Two-sided bounds on the three lowest P° levels of charges −3, −1, +4 with masses 1, 2, ∞

Particles 1, 2 and 3 have charges −3, −1, +4 and masses 1, 2, ∞, and move in continuous space. With ħ = 1,
H = p₁²/2 + p₂²/4 − 12/r₁ − 4/r₂ + 3/r₁₂,
where r₁ and r₂ are measured from particle 3.
The P° sector has L = 1 and odd parity. Its continuum starts at E∞ = −72, the 1s energy of the pair (1, 3). Enclose its lowest levels E₁ ≤ E₂ ≤ E₃, relative to the binding energies Bₖ = E∞ − Eₖ.

Bounds and the final ranges are rounded outwards (lower ends down, upper ends up). Gaps, shortfalls and percentages come from the printed numbers, unless stated otherwise.

Dropping the repulsion. Removing the positive term 3/r₁₂ lowers every level and leaves the hydrogenic energies −72/n₁² − 16/n₂², of which those with both particles above 1s lie in the continuum. So E₁ ≥ −76.00000 (1s2p), E₂ ≥ −73.77778 (1s3p), E₃ ≥ −73.00000 (1s4p) and E₄ ≥ −72.64000 (1s5p). Particle 1's orbital is named first. The radial functions begin 1s ∝ exp(−12r₁), 2p ∝ r₂ exp(−4r₂), 3p ∝ r₂(1 − (4/3)r₂) exp(−(8/3)r₂), 4p ∝ r₂(1 − 2r₂ + 0.8r₂²) exp(−2r₂) and 5p ∝ r₂(1 − 2.4r₂ + 1.536r₂² − 0.273r₂³) exp(−1.6r₂).

Bazley's projection. Part of the repulsion can be put back: summed over the lowest j of these states, Cauchy–Schwarz gives 1/r₁₂ ≥ Σ |m⟩(D⁻¹)ₘₙ⟨n| with Dₘₙ = ⟨m|r₁₂|n⟩. For 1s2p, 1s3p, 1s4p and 1s5p,
D ≈ [0.639, −0.218, −0.0906, −0.0546; −0.218, 1.57, −0.468, −0.191; −0.0906, −0.468, 2.88, −0.796; −0.0546, −0.191, −0.796, 4.56],
3D⁻¹ ≈ [5.03, 0.817, 0.333, 0.153; 0.817, 2.17, 0.427, 0.175; 0.333, 0.427, 1.18, 0.229; 0.153, 0.175, 0.229, 0.707],
whose diagonal keeps 85%, 82%, 79% and 74% of their mean repulsions 5.94, 2.65, 1.49 and 0.956. Adding such a matrix, unrounded, to the j energies and diagonalizing gives the bounds below, for some of the j tried. States left out keep their energies, and are named in brackets where they set a bound.
j | up to | E₁ ≥ | E₂ ≥ | E₃ ≥ | E₄ ≥
1 | 1s2p | −73.77778 (1s3p) | −73.00000 (1s4p) | −72.64000 (1s5p) | −72.44445 (1s6p)
2 | 1s3p | −73.00000 (1s4p) | −72.64000 (1s5p) | −72.44445 (1s6p) | −72.32654 (1s7p)
3 | 1s4p | −72.64000 (1s5p) | −72.44445 (1s6p) | −72.32654 (1s7p) | −72.25519
4 | 1s5p | −72.44445 (1s6p) | −72.32654 (1s7p) | −72.25769 | −72.25000 (1s8p)
5 | 1s6p | −72.32654 (1s7p) | −72.25770 | −72.25000 (1s8p) | −72.19754 (1s9p)
6 | 1s7p | −72.25770 | −72.25000 (1s8p) | −72.19754 (1s9p) | −72.16000 (1s10p)
13 | 1s14p | −72.25770 | −72.11339 | −72.07112 (1s15p) | −72.06346
14 | 1s15p | −72.25770 | −72.11339 | −72.06346 | −72.06250 (1s16p)
16 | 1s17p | −72.25770 | −72.11339 | −72.06346 | −72.04939 (1s18p)
17 | 1s18p | −72.25770 | −72.11339 | −72.06346 | −72.04433 (1s19p)
18 | 1s19p | −72.25770 | −72.11339 | −72.06346 | −72.04049
21 | 1s22p | −72.25770 | −72.11339 | −72.06346 | −72.04049

Temple and Lehmann. Take the bound on E₄, rounded down, as ρ = −72.0405. No level lies between E₃ and ρ, so (H − E₃)(H + 72.0405) ≥ 0. Any ψ with ⟨H⟩ < −72.0405 and variance σ² then gives E₃ ≥ ⟨H⟩ − σ²/(−72.0405 − ⟨H⟩). Temple's bound uses the third Rayleigh–Ritz function, and Lehmann's the function that maximizes the right-hand side, among
ψ = [w₂P(Ω) + w₁P(Ω − 2)] exp(−12r₁ − 0.36r₂) + [w₂P(Ω − 2) + w₁P(Ω − 3)] exp(−12r₁ − 2.1r₂) + [w₂P(Ω − 1) + w₁P(Ω − 2)] exp(−14r₁ − 14r₂),
where wⱼ = xⱼ + iyⱼ, and each P(n) is any polynomial of degree n in r₁, r₂, r₁₂ (absent for n < 0). For φ = w₂ exp(−12r₁ − 0.36r₂), with θᵢ the angle at particle i,
Hφ/φ ≈ −72.0324 − 3.64/r₂ + 3/r₁₂,
[H, r₁₂]φ/φ ≈ −2/r₁₂ + 12 cos θ₁ + 0.18 cos θ₂ + 0.5w₁/(w₂r₁₂),
so a factor 1 + 2r₁₂ cancels φ's pole at r₁₂ = 0. The table gives the Ritz upper bound, that function's variance, the two lower bounds, and the gap from Lehmann to Ritz.
Ω | terms | Ritz | σ² | Temple | Lehmann | gap/B₃ | seconds
1 | 5 | −30.622 | 3170 | – | – | – | 0.01
2 | 17 | −72.055 | 0.00674 | −72.52 | −72.072 | 0.27 | 0.04
3 | 43 | −72.0612 | 0.00677 | −72.39 | −72.0640 | 0.045 | 0.1
4 | 89 | −72.06248 | 0.00117 | −72.116 | −72.06344 | 0.015 | 0.3
5 | 161 | −72.06258 | 1.06e-4 | −72.0674 | −72.06312 | 0.0086 | 1
6 | 265 | −72.06258 | 9.28e-6 | −72.06301 | −72.06272 | 0.0022 | 4
Up to Ω = 1 the Ritz value exceeds −72.0405, so no lower bound is given. Interval arithmetic certifies −72.06272 ≤ E₃ ≤ −72.06258, and the upper bound gives the scale B₃ ≈ 0.06258.

A certificate of 10 terms:
ψ = (1 − 1.24r₂ + 0.353r₂² + 0.000272r₂r₁₂ − 0.0251r₂³ − 0.0000308r₂²r₁₂) w₂ exp(−12r₁ − 0.36r₂) + (−1.29 − 1.23r₂ − 0.0846r₁₂) w₂ exp(−12r₁ − 2.1r₂) + (−9.33r₂r₁₂) w₂ exp(−14r₁ − 14r₂)
has ⟨H⟩ ≈ −72.04819 and σ² ≈ 1.21e-4. Subtracting 1.21e-4/0.00769 gives E₃ ≥ −72.0640, which is 0.023 B₃ short of the upper bound. Refitting without each term in turn, with unrounded coefficients, multiplies the shortfall by 1.1, 1.4, 2.4, 1.0, 4.7, 1.1, 1.2, 1.0, 1.1, 1.0. With so few terms the bound is still weaker than Bazley's −72.06346.

Uncertified moments of three trial functions for E₃, where a cusp is the mean logarithmic slope of ψ at contact:
function | Ritz, Ω = 2 | Lehmann, Ω = 2 | Ritz, Ω = 6
⟨r₁⟩ | 0.1250 | 0.1250 | 0.1250
⟨r₂⟩ | 16.15 | 15.87 | 11.48
⟨r₁₂⟩ | 16.15 | 15.87 | 11.48
⟨1/r₁₂⟩ | 0.07965 | 0.06830 | 0.1253
cusp in r₁ (Kato's value: −12) | −12.00 | −12.00 | −12.00

Level 2. The lower bound on E₃, rounded down, now serves as ρ = −72.0628, with
ψ = [w₂P(Ω) + w₁P(Ω − 2)] exp(−12r₁ − 0.47r₂) + [w₂P(Ω − 2) + w₁P(Ω − 3)] exp(−12r₁ − 2.4r₂) + [w₂P(Ω − 1) + w₁P(Ω − 2)] exp(−14r₁ − 14r₂). Its first term has Hφ/φ ≈ −72.055 − 3.53/r₂ + 3/r₁₂.
Ω | terms | Ritz | σ² | Temple | Lehmann | gap/B₂ | seconds
1 | 5 | −72.0977 | 0.00304 | −72.185 | −72.140 | 0.38 | 0.01
2 | 17 | −72.1085 | 0.0136 | −72.41 | −72.1130 | 0.040 | 0.05
3 | 43 | −72.1111 | 0.00531 | −72.23 | −72.1122 | 0.0099 | 0.1
4 | 89 | −72.11130 | 6.77e-4 | −72.126 | −72.11179 | 0.0044 | 0.3
5 | 161 | −72.11131 | 8.33e-5 | −72.1131 | −72.11163 | 0.0029 | 1
6 | 265 | −72.111310 | 8.90e-6 | −72.11150 | −72.111389 | 7.1e-4 | 3
At Ω = 2, by the unrounded values, Lehmann gives up about 0.029 in ⟨H⟩ to cut σ² from 0.0136 to 5.58e-4. So −72.111389 ≤ E₂ ≤ −72.111310, and the upper bound gives the scale B₂ ≈ 0.1113.

A certificate of 9 terms:
ψ = (1 − 0.89r₂ + 0.15r₂² + 0.014r₁r₂ − 0.014r₁r₁₂ − 0.003r₁r₂² + 0.003r₁r₂r₁₂) w₂ exp(−12r₁ − 0.47r₂) + (−0.89 − 1.4r₂) w₂ exp(−12r₁ − 2.4r₂)
has ⟨H⟩ ≈ −72.07842 and σ² ≈ 5.307e-4. Subtracting 5.307e-4/0.01562 gives E₂ ≥ −72.1124, which is 0.0098 B₂ short of the upper bound. Refitted without each term in turn, the shortfall grows by factors of 2.8, 7.1, 19, 1.3, 1.3, 1.4, 1.4, 2.5, 1.5.

What mattered for E₂. With the space at Ω = 4 restricted in one way at a time, the unrounded bounds lie this far from the unrounded Ritz value at Ω = 6, in units of B₂:
restriction | terms | Ritz above | Lehmann below
full space | 89 | 7.6e-5 | 0.0042
without exp(−12r₁ − 2.4r₂) | 75 | 9.1e-4 | 0.0060
without exp(−14r₁ − 14r₂) | 59 | 2.2e-4 | 0.0045
no r₁₂ in P | 46 | 9.1e-4 | 0.0086
even powers of r₁₂ in P | 59 | 3.1e-4 | 0.0052
P linear in r₁₂ | 72 | 8.8e-5 | 0.0044
P quadratic in r₁₂ | 84 | 7.7e-5 | 0.0042
only the factor w₂ | 65 | 9.4e-5 | 0.0043
exact cusps for each factor and exponential | 51 | 0.017 | 0.0099

Level 1. The lower bound on E₂, rounded down, now serves as ρ = −72.112, with
ψ = [w₂P(Ω) + w₁P(Ω − 2)] exp(−12r₁ − 0.71r₂) + [w₂P(Ω − 1) + w₁P(Ω − 2)] exp(−14r₁ − 14r₂). Its first term has Hφ/φ ≈ −72.126 − 3.29/r₂ + 3/r₁₂.
Ω | terms | Ritz | σ² | Temple | Lehmann | gap/B₁ | seconds
0 | 1 | −72.22 | 0.0144 | −72.36 | −72.36 | 0.56 | 0.01
1 | 5 | −72.246 | 0.0276 | −72.46 | −72.270 | 0.096 | 0.01
2 | 16 | −72.2500 | 0.0278 | −72.46 | −72.2531 | 0.012 | 0.04
3 | 38 | −72.2504 | 0.0178 | −72.38 | −72.2526 | 0.0088 | 0.1
4 | 75 | −72.2505 | 0.00838 | −72.312 | −72.2525 | 0.0080 | 0.3
5 | 131 | −72.2505 | 0.00331 | −72.275 | −72.2524 | 0.0076 | 0.8
6 | 210 | −72.2506 | 0.00113 | −72.2588 | −72.2520 | 0.0056 | 2
At Ω = 2, by the unrounded values, Lehmann gives up about 0.10 in ⟨H⟩ to cut σ² from 0.0278 to 0.00380. So −72.2520 ≤ E₁ ≤ −72.2506, and the upper bound gives the scale B₁ ≈ 0.2506.

A certificate of 8 terms:
ψ = (r₂ + 0.05r₁₂ + 2.2r₂² − 0.41r₁r₂ + 0.41r₁r₁₂ − 0.056r₂³ + 0.031r₁r₂r₁₂ − 0.031r₁r₁₂²) w₂ exp(−12r₁ − 0.71r₂)
has ⟨H⟩ ≈ −72.14897 and σ² ≈ 0.003834. Subtracting 0.003834/0.03697 gives E₁ ≥ −72.2527, which is 0.0084 B₁ short of the upper bound. Refitted without each term in turn, the shortfall grows by factors of 1.1, 1.7, 3.7, 1.3, 1.3, 1.2, 1.0, 1.0.

Lehmann's bound on E₁ at Ω = 4, with other proved values of ρ, each rounded down, and its shortfall from the upper bound −72.2506:
level that ρ bounds, and how | ρ | E₁ ≥ | shortfall/B₁
E₂, Bazley, j = 6 | −72.25 | −81.5 | 37
E₂, Bazley, j = 21 | −72.114 | −72.2570 | 0.026
E₂, as above | −72.112 | −72.2525 | 0.0076

What follows. Far out, particle 2 feels −1/r and has reduced mass 2, so B = 1/ν² defines an effective quantum number ν. The last 3 columns show how far each lower bound falls short of the best upper one, divided by that level's scale.
k | Bₖ | ν | no repulsion | Bazley | Lehmann
1 | 0.2506 to 0.2520 | 1.992 to 1.998 | 15 | 0.028 | 0.0056
2 | 0.111310 to 0.111389 | 2.996 to 2.998 | 15 | 0.019 | 7.1e-4
3 | 0.06258 to 0.06272 | 3.992 to 3.998 | 15 | 0.014 | 0.0022